Counting the levels of PN²¹⁺ under −12.5 at R = 0.4

An electron in ℝ³ has H = −½Δ − 15/r_A − 7/r_B in atomic units, with A and B fixed 0.4 apart. How many states, not counting spin, lie below E = −12.5?

Intervals for energies are rounded outwards (lower ends down, upper ends up). The percentage comes from the printed numbers.

The united atom, of charge 22, has n < 22/5 there, or 1 + 4 + 9 + 16 = 30 states. The classical phase space holds 27.1. None of this is a proof.

With ξ = (r_A+r_B)/0.4, η = (r_B−r_A)/0.4 and axial angular momentum ±m, 2r_Ar_B(H + 12.5) splits into
X = −∂(ξ²−1)∂ + m²/(ξ²−1) + (ξ²−1) − 8.8ξ and Y = −∂(1−η²)∂ + m²/(1−η²) + (1−η²) − 3.2η.
Its positive prefactor keeps the number of negative directions, so each pair of eigenvalues with αᵢ + βⱼ < 0 is one level under −12.5, whose united-atom name has l = j+m and n = i+l+1. On Laguerre and Legendre series X and Y are diagonal plus squares. Dropping all squares gives αᵢ ≥ 2(2i+m+1) − m²/4 − 23.76 and βⱼ ≥ l(l+1) − 3.2. Keeping the squares among the first N and L coefficients raises these floors, and setting the other coefficients to zero gives ceilings. That brackets the number of levels at each m:
N | L | m=0 | m=1 | m=2 | m=3 | m≥4 | states | time
0 | 0 | 0–24 | 0–15 | 0–8 | 0–4 | 0–1 | 0–80 | 1 ms
2 | 3 | 6–20 | 5–12 | 2–5 | 1 | 0 | 22–56 | 9 ms
3 | 5 | 9–15 | 5–9 | 3–4 | 1 | 0 | 27–43 | 10 ms
4 | 7 | 9–12 | 6–7 | 3 | 1 | 0 | 29–34 | 10 ms
5 | 9 | 9–10 | 6 | 3 | 1 | 0 | 29–30 | 20 ms
6 | 12 | 9 | 6 | 3 | 1 | 0 | 29 | 20 ms

Here are the eigenvalues, each certified to a unit in its last place, and the last β with which each α has a negative sum. All of them grow with m, so the first empty m ends the list.
m = 0: α = −16.1, −10.0, −5.2, 1.5, …; β = −0.7, 3.1, 6.7, 12.6, 20.6, …. −16.1 pairs up to 12.6 (1sσ to 4fσ); −10.0 pairs up to 6.7 (2sσ to 4dσ); −5.2 pairs up to 3.1 (3sσ, 4pσ).
m = 1: α = −16.0, −9.2, −2.7, 5.2, …; β = 2.3, 6.7, 12.6, 20.6, …. −16.0 pairs up to 12.6 (2pπ to 4fπ); −9.2 pairs up to 6.7 (3pπ, 4dπ); −2.7 pairs up to 2.3 (4pπ).
m = 2: α = −15.7, −8.1, −0.4, …; β = 6.6, 12.7, 20.6, …. −15.7 pairs up to 12.7 (3dδ, 4fδ); −8.1 pairs up to 6.6 (4dδ).
m = 3: α = −15.2, −6.8, …; β = 12.7, 20.7, …. −15.2 pairs up to 12.7 (4fφ).
m = 4: α = −14.6, …; β = 20.8, …. No sum is negative.
That makes exactly 9 + 2×(6 + 3 + 1) = 29 states.

Compared with the united atom, 4sσ has risen above −12.5. The last level in is 4pπ, in [−12.87, −12.86], and the first out is 4sσ, in [−11.92, −11.91]. Phase space was 6.6% too low.

At R = 0.8, X's last terms become 4(ξ²−1) − 17.6ξ, and Y's 4(1−η²) − 6.4η.
m = 0: α = −19.79, −13.83, −5.32, 5.96, …; β = −1.85, 5.38, 8.81, 14.40, 22.25, …. −19.79 pairs up to 14.40 (1sσ to 4fσ); −13.83 pairs up to 8.81 (2sσ to 4dσ); −5.32 pairs up to −1.85 (3sσ).
m = 1: α = −18.9, −10.7, −0.5, …; β = 2.9, 8.9, 14.5, 22.3, …. −18.9 pairs up to 14.5 (2pπ to 4fπ); −10.7 pairs up to 8.9 (3pπ, 4dπ).
m = 2: α = −17.5, −7.6, …; β = 8.3, 14.8, 22.5, …. −17.5 pairs up to 14.8 (3dδ, 4fδ).
m = 3: α = −15.7, −4.4, …; β = 14.9, 22.8, …. −15.7 pairs up to 14.9 (4fφ).
m = 4: α = −13.8, …; β = 23.2, …. No sum is negative.
That makes exactly 8 + 2×(5 + 2 + 1) = 24 states. From R = 0.4, the list loses 4dδ, 4pπ and 4pσ.

At R = 1.6, X's last terms become 16(ξ²−1) − 35.2ξ, and Y's 16(1−η²) − 12.8η.
m = 0: α = −31.6, −19.8, −3.6, 15.8, …; β = −4.2, 11.0, 17.3, 21.7, 29.2, 38.8, …. −31.6 pairs up to 29.2 (1sσ to 5gσ); −19.8 pairs up to 17.3 (2sσ to 4dσ); −3.6 pairs up to −4.2 (3sσ).
m = 1: α = −27.2, −12.8, 5.2, …; β = 4.4, 17.2, 22.5, 29.4, …. −27.2 pairs up to 22.5 (2pπ to 4fπ); −12.8 pairs up to 4.4 (3pπ).
m = 2: α = −22.3, −5.7, …; β = 13.2, 23.6, …. −22.3 pairs up to 13.2 (3dδ).
m = 3: α = −17.1, …; β = 22.4, …. No sum is negative.
That makes exactly 9 + 2×(4 + 1) = 19 states. From R = 0.4, the list gains 5gσ but loses 4fφ, 4fδ, 4dδ, 4dπ, 4pπ and 4pσ.